Lower bounds from spin-reflection positivity for an acyclic C₁₀H₁₂ non-Kekulé diradical in the Pariser–Parr–Pople model

The molecule is C₁₀H₁₂, with the SMILES [CH2]C=CC(C=C[CH2])=CC=C. Its 10 carbons, numbered in that order, have one π orbital each, and the nine bonds are 1–2–…–7, 8–9–10 and 4–8. The Hamiltonian is H = −t Σ hᵢⱼ + U Σ nᵢ↑nᵢ↓ + Σ Vᵢⱼ(nᵢ − 1)(nⱼ − 1), where hᵢⱼ = Σσ (c†ᵢσ cⱼσ + h.c.) hops along a bond. Here t = 2.4 eV and U = 11.13 eV. The geometry is idealized as flat, with bonds of 1.4 Å and 120° angles; 1–2–3–4, 2–3–4–5, 8–4–5–6, 3–4–8–9, 4–5–6–7 and 4–8–9–10 are trans. The last sum has each pair of atoms once. At r Å apart, Vᵢⱼ is the Mataga–Nishimoto form U/(1 + Ur/14.4) rounded to 0.01 eV, which at the shortest distances gives 5.35 eV at 1.40 Å, 3.87 eV at 2.425 Å and 3.52 eV at 2.80 Å.

E(M) is the lowest energy of this finite lattice model with 10 π electrons and Sᶻ = M, that is, with total spin at least M. We certify these energies and the spin gap.

Bounds are rounded outwards (lower ones down, upper ones up), unless marked ≈. Differences and percentages come from the printed numbers, and errors marked < are rounded up.

Atoms 1, 3, 5, 7, 8 and 10 form one sublattice, against four in the other, and we start from half the difference, M = 1. Exchange particles and holes for the down spins, with a sign on one sublattice. A state becomes a 210×210 matrix W, indexed by the occupations a of six up electrons and b of six down holes. H acts as L(W) = TW + WT + D∘W, where T is the spinless hopping, ∘ multiplies entries, and D(a, b) = ½Σᵢⱼ Vᵢⱼ(aᵢ − bᵢ)(aⱼ − bⱼ) with Vᵢᵢ = 11.13 eV. Moving one electron from atom 1 to 2 costs D = 11.13 − 5.35 = 5.78 eV. The matrix V has no eigenvalue below 4.61 eV, so the cross term −a·Vb is minus a Gram matrix.

Replacing a Hermitian W by |W| can't raise that term and changes no other, so some lowest state has W₀ ⪰ 0 (Lieb). If W ≻ 0 and L(W) ⪰ eW, then E(1) tr(W₀W) = tr(W₀L(W)) ≥ e tr(W₀W). This matrix form of Barta's bound needs only 210×210 factorizations for 44,100 amplitudes. The Hückel levels are ±4.978, ±3.394 (twice), ±2.004 and 0 (twice) eV. W = 1 has L(W) = 2T, so the lowest six give e ≈ 2×(−13.770) = −27.540 eV. The best determinant found gives −14.73328 eV and a converged Lanczos vector −16.43904 eV. Errors below are measured from the latter, as shares of the correlation energy between the two, 1.70576 eV.

The matrix exp(−βT) is a projected spin-density-wave state, and multiplying its entries by exp(−gD), a Jastrow factor, keeps it positive (β and g are in 1/eV). With tr W² = 1 and δ = 10⁻⁷ added to the diagonal, the largest e and the Rayleigh quotient bracket E(1) (a dash is below −100):

β | g = 0 | g = 0.02 | g = 0.05 | g = 0.07 | g = 0.1
0.15 | [−19.8, −11.6] | [−20.4, −10.8] | [−21.2, −9.7] | [−21.7, −8.9] | [−22.4, −7.8]
0.3 | [−53, −14.6] | [−22.6, −14.5] | [−18.2, −14.1] | [−18.8, −13.5] | [−19.6, −12.5]
0.4 | [–, −14.8] | [−50, −15.1] | [−18.2, −15.2] | [−17.8, −14.9] | [−18.6, −14.1]
0.7 | [–, −14.1] | [–, −15.0] | [−35, −15.85] | [−21.8, −16.06] | [−18.5, −15.87]
1.5 | [–, −13.2] | [–, −14.3] | [−61, −15.49] | [−45, −15.93] | [−34, −16.09]
3 | [–, −13.0] | [–, −14.1] | [−90, −15.3] | [−65, −15.83] | [−56, −16.03]

The best lower bound here, at β = 0.4 and g = 0.07, errs by 80%, and the best upper bound, at β = 1.5 and g = 0.1, by 20%. The latter state's own lower bound is worse than that of W = 1. Lanczos vectors grown from W = 1 needn't be positive, so δ is tuned for their lower bounds.

steps | least eigenvalue of W | δ | E(1) ≥ | error | E(1) ≤ | error
4 | −0.04 | 0.1 | −20.06 | 212% | −13.696 | 161%
8 | −0.01 | 0.1 | −19.13 | 158% | −16.123 | 19%
12 | −0.004 | 0.1 | −20.89 | 261% | −16.422 | 1.0%
16 | −3×10⁻⁴ | 0.01 | −19.09 | 155% | −16.43861 | 0.025%
24 | −10⁻⁶ | 10⁻⁴ | −16.466 | 1.6% | −16.43904 | <0.0006%

After 68 Lanczos steps, W's eigenvalues begin 0.876, 0.210, 0.210, 0.202 and 0.127. With δ = 10⁻⁹ it proves −16.43905 ≤ E(1) ≤ −16.43904 eV, in 0.3 s. Other sectors go the same way.

M | size of W | free electrons | E(M) ≥ | E(M) ≤ | E(M) − E(M − 1)
0 | 252 | −27.540 | −16.4391 | −16.4390 | –
1 | 210 | −27.540 | −16.4391 | −16.4390 | [−0.0001, 0.0001]
2 | 120 | −23.532 | −13.7585 | −13.7584 | [2.6805, 2.6807]
3 | 45 | −16.744 | −9.8507 | −9.8506 | [3.9077, 3.9079]
4 | 10 | −9.956 | −5.8301 | −5.8300 | [4.0205, 4.0207]
5 | 1 | 0.000 | 0.0000 | 0.0000 | [5.8300, 5.8301]

So E(1) belongs to a triplet, no state lies more than 0.0001 eV below it, and the lowest state of higher spin is 2.6805 to 2.6807 eV above it, against 4.008 eV for free electrons.